An electron around a charged core in a spherical shell with a Robin wall: local-energy bounds

In effective atomic units, H = −½∇² − 8/r⁴ − 2/r acts in the 3D continuum region 2 < r < 4, with ψ = 0 at r = 2 and ∂ψ/∂r = −½ψ at r = 4. The core's polarizability is 16. Bound E, the second level with ℓ = 2, from both sides. Levels are counted within that sector.

Bounds, including intermediate ones, are rounded outwards (lower ones down, upper ones up). Gaps and shortfalls come from the printed numbers.

Since −8/r⁴ − 2/r ≥ −1.5, and the second level without it is at least 3.254, E ≥ 1.754.

Put r = 2 + 2x and write the radial function as f(x)/r. On 0 < x < 1,
  Hf = [−(1 + 4x + 6x² + 4x³ + x⁴)f″ − (6 + 12x + 18x² + 8x³)f]/(8 + 32x + 48x² + 32x³ + 8x⁴).
The boundary conditions are f(0) = 0 and f′(1) = −½f(1). Any such f with one simple node and a bounded local energy e = Hf/f is the second eigenfunction of H − e, with eigenvalue 0, so E lies between the extremes of e. The node is put at x = 11/17. For e to stay finite, f needs f″(0) = 0 and f″(11/17) = 0.

The simplest choice is f = 190333x − 1133286x³ + 1308626x⁴ − 401421x⁵ = x(11 − 17x)(17303 + 26741x − 61699x² + 23613x³). Then e = (257169 + 816141x + 778872x² − 190994x³ − 328793x⁴ − 201851x⁵ − 94452x⁶)/(69212 + 383812x + 596332x² + 25900x³ − 605900x⁴ − 313508x⁵ + 131012x⁶ + 94452x⁷), which is least near x = 0.59 and greatest at x = 0, so 2.16 ≤ E ≤ 3.72.

Degree 8 allows:
  f = x(11 − 17x)(242 + 374x − 468x² − 463x³ + 362x⁴ + 145x⁵ − 102x⁶) = 2662x − 11506x³ + 2863x⁴ + 11853x⁵ − 4559x⁶ − 3587x⁷ + 1734x⁸,
  f′ = 2662 − 34518x² + 11452x³ + 59265x⁴ − 27354x⁵ − 25109x⁶ + 13872x⁷,
  f″ = −69036x + 34356x² + 237060x³ − 136770x⁴ − 150654x⁵ + 97104x⁶,
  (8 + 32x + 48x² + 32x³ + 8x⁴)·Hf = 53064x + 209844x² + 60852x³ − 641864x⁴ − 691380x⁵ + 269168x⁶ + 665500x⁷ + 176640x⁸ − 157532x⁹ − 99620x¹⁰ − 13872x¹¹,
  e = (1206 + 6633x + 11634x² + 3392x³ − 10471x⁴ − 10065x⁵ − 430x⁶ + 3350x⁷ + 1597x⁸ + 204x⁹)/(484 + 2684x + 4960x² + 1754x³ − 5120x⁴ − 5366x⁵ + 660x⁶ + 2894x⁷ + 660x⁸ − 526x⁹ − 204x¹⁰).
Expand both polynomials in x^j(1 − x)^(10 − j):
j | numerator | denominator | ratio
0 | 1206 | 484 | 2.4917
1 | 18693 | 7524 | 2.4844
2 | 125601 | 50896 | 2.4678
3 | 479972 | 196138 | 2.4471
4 | 1149457 | 473134 | 2.4295
5 | 1789515 | 738660 | 2.4227
6 | 1814298 | 745444 | 2.4338
7 | 1163676 | 472160 | 2.4646
8 | 441394 | 176960 | 2.4943
9 | 87150 | 35520 | 2.4535
10 | 7050 | 2880 | 2.4479
The denominators are positive, so f has no other zero and e is a weighted mean of the ratios. Rows 5 and 8, rounded outwards, prove 2.4226 ≤ E ≤ 2.4944. Subdivision sharpens that to 2.4380 ≤ E ≤ 2.4918, with e least near x = 0.41.

The next level in the sector is Δ ≈ 4.93 higher. Polynomials that share a numerical solution's node, near x = 0.6465, are fitted to flatten e about its energy. Checked exactly, they give:
degree | lower | upper | gap/Δ | seconds
7 | 2.417 | 2.486 | 0.014 | 0.01
9 | 2.4505 | 2.4523 | 3.7e-4 | 0.02
11 | 2.4513768 | 2.4513842 | 1.5e-6 | 0.03
13 | 2.4513801 | 2.4513814 | 2.6e-7 | 0.04

At E ≈ 2.4514 the eigenfunction's series begins x − 4.27x³ + x⁴ + 3.97x⁵, and f/2662 begins x − 4.32x³ + 1.08x⁴ + 4.45x⁵. The printed f of degree 8 has ⟨r⟩ ≈ 3.067, against 3.069 for the eigenfunction (both uncertified). Its bounds are 0.011 Δ apart, while its mean energy is only 2.6e-6 Δ below E (from unrounded values). With the node held at 11/17, the fit of degree 13 gives only 2.444 ≤ E ≤ 2.463, a gap of 0.0039 Δ. The comparison bound falls short of the best upper bound by 0.14 Δ (potential's minimum).

Local-energy bounds on the same level as the outer wall moves:
outer wall's r | lower | upper
3.4 | 5.3172 | 5.3173
3.8 | 3.0955 | 3.0956
4 | 2.4513 | 2.4514
4.6 | 1.3355 | 1.3356